30 free fermions in a polyomino of 15 squares

· · · · · A ·
· · B C D E F
G H I J K L M
N · · · · O ·

A to O are unit squares. Spinless fermions fill the lowest 30 levels λₙ of the continuum −∇² in their union, which has hard walls. Bound each level and the total energy. Which level is sin πx sin πy?

Bounds are rounded outwards (lower ones down, upper ones up). Gaps and percentages come from the printed bounds.

With area 15, the Li–Yau bound on the sum is 2π×30²/15 ≥ 376.9. Cutting the region into rectangles, and freeing each side that isn't entirely wall, lowers every level. A rectangle's levels are π² times the sum of (half-waves/length)² along x and y:

piece | size | hard on | levels/π²
A | 1×1 | left, right, top | 1 + (1/2)² = 5/4; too high: 1 + (3/2)² = 13/4
BCDIJK | 3×2 | bottom, top | 0 + (1/2)² = 1/4; (1/3)² + (1/2)² = 13/36; (2/3)² + (1/2)² = 25/36; 0 + 1 = 1; (1/3)² + 1 = 10/9; 1 + (1/2)² = 5/4; (2/3)² + 1 = 13/9; 1 + 1 = 2; (4/3)² + (1/2)² = 73/36; 0 + (3/2)² = 9/4; (1/3)² + (3/2)² = 85/36; (2/3)² + (3/2)² = 97/36; too high: (4/3)² + 1 = 25/9
EFLM | 2×2 | right | (1/4)² + 0 = 1/16; (1/4)² + (1/2)² = 5/16; (3/4)² + 0 = 9/16; (3/4)² + (1/2)² = 13/16; (1/4)² + 1 = 17/16; (3/4)² + 1 = 25/16; (5/4)² + 0 = 25/16; (5/4)² + (1/2)² = 29/16; (1/4)² + (3/2)² = 37/16; (5/4)² + 1 = 41/16; too high: (3/4)² + (3/2)² = 45/16
GN | 1×2 | left, bottom, top | (1/2)² + (1/2)² = 1/2; (1/2)² + 1 = 5/4; (1/2)² + (3/2)² = 5/2; (3/2)² + (1/2)² = 5/2; too high: (3/2)² + 1 = 13/4
H | 1×1 | bottom, top | 0 + 1 = 1; 1 + 1 = 2; too high: 0 + 2² = 4
O | 1×1 | left, right, bottom | 1 + (1/2)² = 5/4; too high: 1 + (3/2)² = 13/4

Hard partitions raise every level:

piece | size | levels/π²
A, H, O | 1×1 | 1 + 1 = 2; too high: 1 + 2² = 5
BCDEFIJKLM | 5×2 | (1/5)² + (1/2)² = 29/100; (2/5)² + (1/2)² = 41/100; (3/5)² + (1/2)² = 61/100; (4/5)² + (1/2)² = 89/100; (1/5)² + 1 = 26/25; (2/5)² + 1 = 29/25; 1 + (1/2)² = 5/4; (3/5)² + 1 = 34/25; (4/5)² + 1 = 41/25; (6/5)² + (1/2)² = 169/100; 1 + 1 = 2; (7/5)² + (1/2)² = 221/100; (1/5)² + (3/2)² = 229/100; (2/5)² + (3/2)² = 241/100; (6/5)² + 1 = 61/25; (3/5)² + (3/2)² = 261/100; (8/5)² + (1/2)² = 281/100; (4/5)² + (3/2)² = 289/100; (7/5)² + 1 = 74/25; 1 + (3/2)² = 13/4; (9/5)² + (1/2)² = 349/100; (8/5)² + 1 = 89/25; (6/5)² + (3/2)² = 369/100; (1/5)² + 2² = 101/25; too high: (2/5)² + 2² = 104/25
GN | 1×2 | 1 + (1/2)² = 5/4; 1 + 1 = 2; 1 + (3/2)² = 13/4; too high: 2² + (1/2)² = 17/4

Crouzeix–Raviart levels μₙ on triangles of diameter at most h give 1/λₙ ≤ 1/μₙ + (0.1893h)² (Liu). This proves λ₃₂ ≥ 36.7, which lets the Lehmann–Goerisch method turn 31 piecewise polynomial Ritz functions into lower bounds. Level by level, there are four lower bounds and two upper ones:

n | ≥ cut | ≥ enclosing 7×4 box | ≥ Liu | ≥ Lehmann | ≤ Ritz | ≤ partitioned
1 | 0.61 | 0.81 | 2.58 | 2.5971 | 2.5972 | 2.87
2 | 2.46 | 1.42 | 3.73 | 3.7449 | 3.7450 | 4.05
3 | 3.08 | 2.42 | 5.77 | 5.8004 | 5.8005 | 6.03
4 | 3.56 | 2.66 | 8.00 | 8.0950 | 8.0951 | 8.79
5 | 4.93 | 3.27 | 8.21 | 8.2637 | 8.2638 | 10.27
6 | 5.55 | 3.83 | 9.36 | 9.4452 | 9.4454 | 11.45
7 | 6.85 | 4.28 | 10.56 | 10.6288 | 10.6289 | 12.34
8 | 8.01 | 5.65 | 11.09 | 11.1699 | 11.1700 | 12.34
9 | 9.86 | 5.69 | 12.49 | 12.5789 | 12.5790 | 13.43
10 | 9.86 | 5.75 | 13.38 | 13.4834 | 13.4835 | 16.19
11 | 10.48 | 6.35 | 13.97 | 14.0723 | 14.0724 | 16.68
12 | 10.96 | 7.36 | 14.87 | 14.9773 | 14.9774 | 19.74
13 | 12.33 | 7.50 | 15.92 | 16.0354 | 16.0355 | 19.74
14 | 12.33 | 7.86 | 16.52 | 16.6391 | 16.6393 | 19.74
15 | 12.33 | 8.77 | 17.87 | 17.9962 | 17.9964 | 19.74
16 | 12.33 | 9.71 | 19.60 | 19.7392 | 19.7393 | 19.74
17 | 14.25 | 10.07 | 20.91 | 21.1188 | 21.1190 | 21.82
18 | 15.42 | 10.48 | 21.14 | 21.3653 | 21.3655 | 22.61
19 | 15.42 | 10.58 | 22.65 | 22.8692 | 22.8694 | 23.79
20 | 17.88 | 10.67 | 22.90 | 23.1616 | 23.1618 | 24.09
21 | 19.73 | 11.68 | 24.55 | 24.8315 | 24.8317 | 25.76
22 | 19.73 | 12.33 | 25.09 | 25.3906 | 25.3908 | 27.74
23 | 20.01 | 12.80 | 26.82 | 27.1728 | 27.1732 | 28.53
24 | 22.20 | 13.09 | 27.67 | 28.0177 | 28.0182 | 29.22
25 | 22.82 | 13.50 | 28.26 | 28.6082 | 28.6088 | 32.08
26 | 23.30 | 14.90 | 29.26 | 29.6574 | 29.6580 | 32.08
27 | 24.67 | 15.35 | 29.95 | 30.3176 | 30.3186 | 34.45
28 | 24.67 | 15.42 | 30.66 | 31.1059 | 31.1070 | 35.14
29 | 25.29 | 15.62 | 32.80 | 33.3197 | 33.3218 | 36.42
30 | 26.59 | 16.22 | 33.86 | 34.3893 | 34.3945 | 39.88

Below, bracketing sums the cut and partitioned columns, and the finer Liu row and the last row sum theirs. The other rows are separate runs. Rows with a polynomial degree use Lehmann–Goerisch and Ritz, on meshes that are plain or graded towards the re-entrant corners. Liu's totals are compared with the last upper bound.

method | size | total ≥ | total ≤ | gap/upper | time
bracketing | 6 and 5 pieces | 417 | 627 | 33% | –
Liu, h = 0.35 | 672 edges | 489.0 | – | 14% | 0.2 s
Liu, h = 0.088 | 11328 edges | 560.4 | – | 1.1% | 3.2 s
degree 2 | 193 functions | no bound, as Ritz value 31 is 38.14 | 597.6 | – | 20 ms
degree 3 | 469 functions | 553 | 569 | 2.8% | 80 ms
degree 3, graded | 1081 functions | 560.1 | 567.8 | 1.4% | 0.2 s
degree 5, graded | 4861 functions | 566.592 | 566.607 | 0.0026% | 0.7 s

The function sin πx sin πy vanishes on every grid line, so 2π² = 19.739… is an exact level. Only the enclosure of λ₁₆ contains it, so it is that level, and simple. It has 15 nodal domains, where Courant's theorem allows 16.